SiH₃ torsion in phenylsilane: the A–E splitting

The SiH₃ group of phenylsilane (SMILES [SiH3]c1ccccc1) turns about its Si–C bond. In cm⁻¹, on 2π-periodic functions,

H = −3.04 d²/dφ² + V, V = 3.9(1 − cos 6φ)/2.

V was fitted to MP2/def2-TZVP energies along a relaxed scan, and F = 3.04 comes from the reduced moment of inertia; the rounded numbers define H.

H mixes the waves exp(imφ) only within a class of m modulo 6. Let E_A and E_E be the lowest levels for m ≡ 0 and m ≡ 1, and bound δ = E_E − E_A. All claims are about this model, not about experiment.

Bounds, including derived ones and any figure marked "at least", are rounded outwards (lower ones down, upper ones up). Widths and ratios come from the printed numbers.

With c = cos 6φ, V = 1.95 − 1.95c ≥ 0. The positive function exp(bc) has local energy Hψ/ψ = V + 109.44(bc − b²(1 − c²)). At b = 0.0178 that is 1.915325 − 0.001968c + 0.03467497c², least at c = 0.028, so by Barta's inequality both levels are at least 1.9152.

In plane waves the diagonal is 3.04m² + 1.95, and m is coupled to m ± 6 by −0.975. For E_E keep the 3 waves m = −5, 1, 7, whose diagonal entries are 77.95, 4.99, 150.91. The lowest eigenvector of this block is about (0.013, 1.000, 0.007), and gives E_E ≤ 4.970461.

Since V ≥ 0 and E_E ≤ 5, on the omitted waves H − E_E is at least the diagonal matrix 3.04m² − 5, which is 362.84 at m = −11 and 508.76 at m = 13, and larger beyond. Eliminating them (a Schur complement) therefore takes at most Σₘ H_am H_mb/(3.04m² − 5) from the block, as a matrix in a and b. The corners lose 0.975²/362.84 = 0.0026200 at m = −5 and 0.975²/508.76 = 0.0018685 at m = 7. With 4.970459 subtracted from its diagonal, the lowered block has the positive pivots 72.98, 0.006515, 0.016. So E_E ≥ 4.970459.

Keeping more waves of least |m| in each class gives:

waves | E_A | E_E | δ | width/final δ | time
1 | [1.932, 1.951] | [4.970, 4.991] | [3.019, 3.059] | 0.013 | 4 ms
3 | [1.932629, 1.932631] | [4.970459, 4.970461] | [3.037828, 3.037832] | 1.3×10⁻⁶ | 8 ms
5 | [1.932629, 1.932630] | [4.970459, 4.970460] | [3.037829, 3.037831] | 6.6×10⁻⁷ | 20 ms

Barta's bound misses E_A by 0.017, or 0.0056 times δ, and the Schur bound overtakes it with 1 wave. The two levels' brackets separate with 1 wave. For phenylsilane the splitting is 91.071 to 91.072 GHz, 0.999 of the free rotor's value 3.04 cm⁻¹.

Changing one thing at a time:

change | waves | E_A | δ | lower end/3.037829
SiD₃ (F = 1.62) | 5 | [1.9174, 1.9175] | [1.615, 1.616] | 0.532
SiT₃ (F = 1.14) | 5 | [1.9037, 1.9038] | [1.134, 1.135] | 0.373
coefficient 3.9 lowered to 3.3 | 5 | [1.6375, 1.6376] | [3.038, 3.039] | 1.00
coefficient 3.9 raised to 4.5 | 5 | [2.2268, 2.2269] | [3.037, 3.038] | 1.00

Second-order perturbation theory in the coupling 0.975 gives 3.04 − (0.975²/3.04)(1/24 + 1/48 − 2/36) = 3.0378284, which is too low by at least 5.6×10⁻⁷.

Gaps and ratios use the printed bounds unless stated. Intermediate decimals and uncertified values are each rounded from full precision. The final splitting is the row with 5 waves.